Heisenberg triangular-lattice fragment of six spins with a mode that stretches one bond and shortens another

With Pauli matrices X, Y, Z, and no cut-off on the quanta, whose energy is the unit,
H = h + a†a + gV(a + a†), g = 0.6,
h = X₁X₂ + Y₁Y₂ + Z₁Z₂ + X₂X₃ + Y₂Y₃ + Z₂Z₃ + X₂X₆ + Y₂Y₆ + Z₂Z₆ + X₃X₄ + Y₃Y₄ + Z₃Z₄ + X₃X₅ + Y₃Y₅ + Z₃Z₅ + X₄X₅ + Y₄Y₅ + Z₄Z₅,
V = −X₃X₅ − Y₃Y₅ − Z₃Z₅ + X₄X₅ + Y₄Y₅ + Z₄Z₅.
Enclose the lowest energy E.

Bounds, which may include a small safety margin, are rounded outwards (lower ones down, upper ones up). Gaps come from the printed numbers.

h has the lowest level −8.000. With |A|² = A†A, dropping |a + gV|² leaves h − 0.36V² ≥ −12.320, where
V² = 6 − 2(X₃X₄ + Y₃Y₄ + Z₃Z₄ + X₃X₅ + Y₃Y₅ + Z₃Z₅ + X₄X₅ + Y₄Y₅ + Z₄Z₅).
The bound ignores the commutators
C = [h, V] = 2i(X₂Y₃Z₅ − X₂Z₃Y₅ − Y₂X₃Z₅ + Y₂Z₃X₅ + Z₂X₃Y₅ − Z₂Y₃X₅),
D = [V, C] = −8(X₂X₃ + Y₂Y₃ + Z₂Z₃ − X₂X₅ − Y₂Y₅ − Z₂Z₅) + 4(X₂Y₃X₄Y₅ − X₂Y₃Y₄X₅ + X₂Z₃X₄Z₅ − X₂Z₃Z₄X₅ − Y₂X₃X₄Y₅ + Y₂X₃Y₄X₅ + Y₂Z₃Y₄Z₅ − Y₂Z₃Z₄Y₅ − Z₂X₃X₄Z₅ + Z₂X₃Z₄X₅ − Z₂Y₃Y₄Z₅ + Z₂Y₃Z₄Y₅),
C†C = 24 − 8(X₂X₃ + Y₂Y₃ + Z₂Z₃ + X₂X₅ + Y₂Y₅ + Z₂Z₅ + X₃X₅ + Y₃Y₅ + Z₃Z₅).

Eigenstates have ⟨[H, Va]⟩ = ⟨(C − V)a − gV²⟩ = 0. Adding cg times this and its adjoint turns the square into |a + g(1 − c)V − gcC|², and leaves h − g²[(1 + c²)V² − c(1 − c)D + c²C†C]. Its lowest level, a lower bound on E for any c, is at least −12.248 at c = 0.02, −12.230 at 0.03, −12.226 at 0.05, −12.392 at 0.1 and −12.768 at 0.15 (near the best of eleven values tried, 20 ms in all). For c = 0.05 the operator is
h − 0.3609V² + 0.0171D − 0.0009C†C = −2.187 + X₁X₂ + Y₁Y₂ + Z₁Z₂ + X₂X₆ + Y₂Y₆ + Z₂Z₆ + 0.8704(X₂X₃ + Y₂Y₃ + Z₂Z₃) + 0.144(X₂X₅ + Y₂Y₅ + Z₂Z₅) + 1.7218(X₃X₄ + Y₃Y₄ + Z₃Z₄ + X₄X₅ + Y₄Y₅ + Z₄Z₅) + 1.729(X₃X₅ + Y₃Y₅ + Z₃Z₅) + 0.0684(X₂Y₃X₄Y₅ − X₂Y₃Y₄X₅ + X₂Z₃X₄Z₅ − X₂Z₃Z₄X₅ − Y₂X₃X₄Y₅ + Y₂X₃Y₄X₅ + Y₂Z₃Y₄Z₅ − Y₂Z₃Z₄Y₅ − Z₂X₃X₄Z₅ + Z₂X₃Z₄X₅ − Z₂Y₃Y₄Z₅ + Z₂Y₃Z₄Y₅).

The adiabatic bound works with the coordinate q = (a + a†)/2 instead. The zero-point energy of an oscillator of frequency κ gives a†a ≥ (1 − κ²)q² − (1 − κ)/2, and what is left can be minimized at each q. The lowest level of h + 1.2qV is concave in q, so it lies above its chords, and its slope is at most 4.2 in size. At q = −2.8, −2.4, …, 2.8 it is at least −19.038, −17.388, −15.74, −14.096, −12.456, −10.824, −9.206, −8.001, −9.598, −11.241, −12.892, −14.547, −16.205, −17.863, −19.523. With κ = 0.05 the worst piece is −7.915 − 4.145q + 0.9975q² − 0.475, at q ≈ 2.078, so E ≥ −12.697. A finer and wider grid gives −12.696 at κ = 0.05, and a coherent state at q = 2.1 gives E ≤ −12.208.

Ritz gives −9.569 with 1 quantum, −10.485 with 2, −11.479 with 4, −12.125 with 8 and −12.210413 with 16. From below, E ≥ x if every 64×64 pivot Fₙ = h + n − x − (n + 1)g²VFₙ₊₁⁻¹V is positive, where a completed square shows Fₙ ≥ n/2 for large n. With that and Ritz at 43 quanta, E is in [−12.2104409, −12.2104408] (0.1 s). Relative to the shift from h's level (≈ 4.21) the gaps are 2.6% (square), 0.37% (commutator) and 12% (adiabatic).

uncertified means | h | V² | D | C†C
lowest level at c = 0 | −8.00 | 12.00 | 13.33 | 37.33
at c = 0.05 | −7.91 | 12.00 | 2.42 | 34.26
Ritz state, with ⟨a†a⟩ ≈ 4.3 | −7.91 | 12.00 | 2.97 | 33.96

As g varies, with the lower bounds on the left:
g | square | commutator (c) | adiabatic (κ) | E | coherent state
0.15 | −8.270 | −8.256 (0.1) | −8.567 (0.5) | [−8.242, −8.241] | −8.233
0.3 | −9.080 | −9.035 (0.1) | −9.452 (0.2) | [−9.012, −9.011] | −9.007
0.45 | −10.430 | −10.355 (0.05) | −10.809 (0.1) | [−10.337, −10.336] | −10.334
0.6 | −12.320 | −12.226 (0.05) | −12.696 (0.05) | [−12.211, −12.210] | −12.208
0.9 | −17.720 | −17.602 (0.02) | −18.094 (0.05) | [−17.595, −17.594] | −17.593
1.2 | −25.280 | −25.159 (0.01) | −25.647 (0) | [−25.148, −25.147] | −25.138